Is there a complete gap above band 2 of an oblique lattice with plane group p1?

An atom in the infinite continuum has H = −∇² + V with

V = −1.5 sin x + 1.5 cos y − 1.5 cos(x − y).

The coordinates are the phases bᵢ·r of the cell's reciprocal basis, so ∇² = ∂x² + 0.5∂x∂y + 2∂y², with energies in units of ħ²b₁²/2m. Reciprocal vectors G = (h, j) have integer entries, and |G|² = h² + 0.5hj + 2j². Bound Δ = min E₃(k) − max E₂(k), over the whole Brillouin zone of the primitive cell. Γ is the point k = 0.

Bounds are rounded outwards (lower ones down, upper ones up), and squared distances are rounded up. Percentages and bounds on Δ come from the printed numbers, unless marked “before rounding” or “by slope”.

Term by term V ≥ −(1.5×1 + 1.5×1 + 1.5×1) = −4.5, and subdividing the cell proves V ≥ v = −3.9. Treated as separate oscillators (uncertified), the wells give Δ ≈ 1.3.

well at (in units of π) | per primitive cell | V | curvatures κ | quanta √(2κ) | lowest level
(2/3, 5/6) | 1 | −3.90 | 1.85, 5.29 | 1.92, 3.25 | −1.32

Symmetry and time reversal leave 1/2 of the zone, a polygon with corners (4/31, −16/31), (−4/31, 16/31), (19/31, −14/31), (12/31, 14/31) and (12/31, −17/31), where |k|² ≤ 20/31. Plane waves up to a cutoff give upper bounds. On the rest H(k) ≥ d(G) = (|G| − |k|max)² − 3.9. If every d exceeds 1.1, subtracting Σ V|G⟩⟨G|V/(d − 1.1) over them (Schur) gives a lower matrix, whose levels below 1.1 are lower bounds at every k. Where a coarse search puts the edges, the two matrices give:

G² up to | waves | least d | E₂ at about (0.181, −0.323) | E₃ at (1/2, −1/2)
5 | 13 | (√7 − 0.803)² − 3.9 ≈ −0.5 | ≤ 0.132, no lower bound | ≤ 0.501, no lower bound
10 | 27 | (√12.5 − 0.803)² − 3.9 ≈ 3.6 | [0.012, 0.027] | [0.371, 0.386]
20.5 | 51 | (√22.5 − 0.803)² − 3.9 ≈ 11.6 | [0.02216, 0.02230] | [0.37818, 0.37901]
41 | 97 | (√45 − 0.803)² − 3.9 ≈ 31.0 | [0.022220, 0.022221] | [0.378428, 0.378429]

With 97 waves, the symmetry points and corners show that Δ ≤ 0.379 − 0.01 = 0.369:

k | levels for V = 0 | lower bands, roughly | E₂ | E₃
Γ | 0, 1 (×2) | −1.59 | [0.002, 0.003] | [0.763, 0.764]
(1/2, 0) | 1/4 (×2), 2 (×2) | −1.59 | [−0.122, −0.121] | [1.047, 1.048]
(0, 1/2) | 1/2 (×2), 5/4 (×2) | −1.55 | [0.010, 0.011] | [0.455, 0.456]
(1/2, −1/2) | 5/8 (×2), 7/8 (×2) | −1.54 | [−0.002, −0.001] | [0.378, 0.379]
(4/31, −16/31) | 16/31 (×2), 1.02 | −1.55 | [0.005, 0.006] | [0.443, 0.444]
(19/31, −14/31) | 20/31 (×3) | −1.54 | [−0.011, −0.010] | [0.403, 0.404]

In between, use that H(k) − |k|² is affine in k. Cut the domain into six cells and freeze the two lowest states of each centre. Their top Ritz value is at least E₂ and convex in k, so the corners prove E₂ ≤ 0.322:

corners | top Ritz value there
(0, 0), (−4/31, 16/31), (12/31, 14/31) | 0.317, 0.163, 0.204
(4/31, −16/31), (0, 0), (8/31, −1/31) | 0.322, 0.071, 0.076
(4/31, −16/31), (19/31, −14/31), (8/31, −1/31) | 0.306, 0.086, 0.127
(4/31, −16/31), (19/31, −14/31), (12/31, −17/31) | 0.122, 0.138, −0.004
(8/31, −1/31), (0, 0), (12/31, 14/31) | −0.020, 0.180, 0.247
(8/31, −1/31), (19/31, −14/31), (12/31, 14/31) | −0.030, 0.271, 0.311

For E₃, cut the domain afresh, and in each cell add to the lower matrix a large multiple of the projector on the centre's two lowest states. That has rank two, so the least eigenvalue μ is still at most E₃. For any point c, μ − |k − c|² is concave in k, so its least value at the corners bounds the whole cell. With rounded entries this gives E₃ ≥ −0.233:

corners | μ there | c | squared distance to c | least difference
(0, 0), (−4/31, 16/31), (12/31, 14/31) | 0.636, 0.328, 0.376 | (0.08, 0.41) | 0.359, 0.056, 0.105 | 0.271
(4/31, −16/31), (0, 0), (8/31, −1/31) | 0.215, 0.756, 0.818 | (4/31, −16/31) | 0, 0.517, 0.517 | 0.215
(4/31, −16/31), (19/31, −14/31), (8/31, −1/31) | 0.321, 0.359, 0.806 | (0.34, −0.49) | 0.049, 0.083, 0.408 | 0.272
(4/31, −16/31), (19/31, −14/31), (12/31, −17/31) | 0.427, 0.365, 0.398 | (0.43, −0.48) | 0.099, 0.038, 0.013 | 0.327
(8/31, −1/31), (0, 0), (12/31, 14/31) | 0.897, 0.620, 0.280 | (0.3, 0.34) | 0.287, 0.373, 0.038 | 0.242
(8/31, −1/31), (19/31, −14/31), (12/31, 14/31) | 0.894, 0.168, 0.163 | (0.5, 0) | 0.065, 0.396, 0.396 | −0.233

Conversely, E₂ ≥ 0.02500927 at about (0.140, −0.346), found by the bisection below, and E₃ ≤ 0.37842883 at (1/2, −1/2), so Δ ≤ 0.35341956. The slack is the distance to that, as a share of its size. Now bisect the worst cell repeatedly, each half keeping its parent's bound if that is better. Here the corner values and distances aren't rounded. For comparison, the last column uses only that √(E + 3.9) has slope at most 1 in k, with at least as many cells.

cells | max E₂ ≤ | min E₃ ≥ | Δ ≥ | slack | time | Δ ≥, by slope
3 + 3 | 0.982 | −0.475 | −1.457 | 512% | 40 ms | −6.968
6 + 6 | 0.322 | −0.230 | −0.552 | 256% | 0.1 s | −4.259
24 + 24 | 0.093 | 0.357 | 0.264 | 25% | 0.5 s | −1.578
100 + 100 | 0.0303 | 0.3784 | 0.3481 | 1.5% | 1.9 s | −0.435
400 + 100 | 0.02500963 | 0.37842838 | 0.35341875 | 0.00023% | 3.5 s | 0.045

So 0.35341875 ≤ Δ ≤ 0.35341956, and the gap is complete. Before rounding, the cutoff's uncertainty in the two levels behind the upper bound makes up 12% of this interval. Discarding the cells whose bounds rule them out puts the maximum within 0.014 of (0.14, −0.346) and the minimum within 0.0012 of (1/2, −1/2), up to symmetry, so the gap is indirect. The symmetry points and corners alone overestimate Δ by at least 0.378 − 0.011 − 0.3535 = 0.0135. The oscillator estimate is about 3.7 times the gap.

The same proof at other depths gives:

V scaled by | max E₂ | min E₃ | Δ
0.25 | [0.960, 0.962] | [0.810, 0.811] | [−0.152, −0.149]
0.5 | [0.720, 0.721] | [0.655, 0.657] | [−0.066, −0.063]
0.75 | [0.408, 0.409] | [0.521, 0.522] | [0.112, 0.114]
1 | [0.02500927, 0.02500963] | [0.37842838, 0.37842883] | [0.35341875, 0.35341956]

The gap opens between 0.5 and 0.75 times this depth.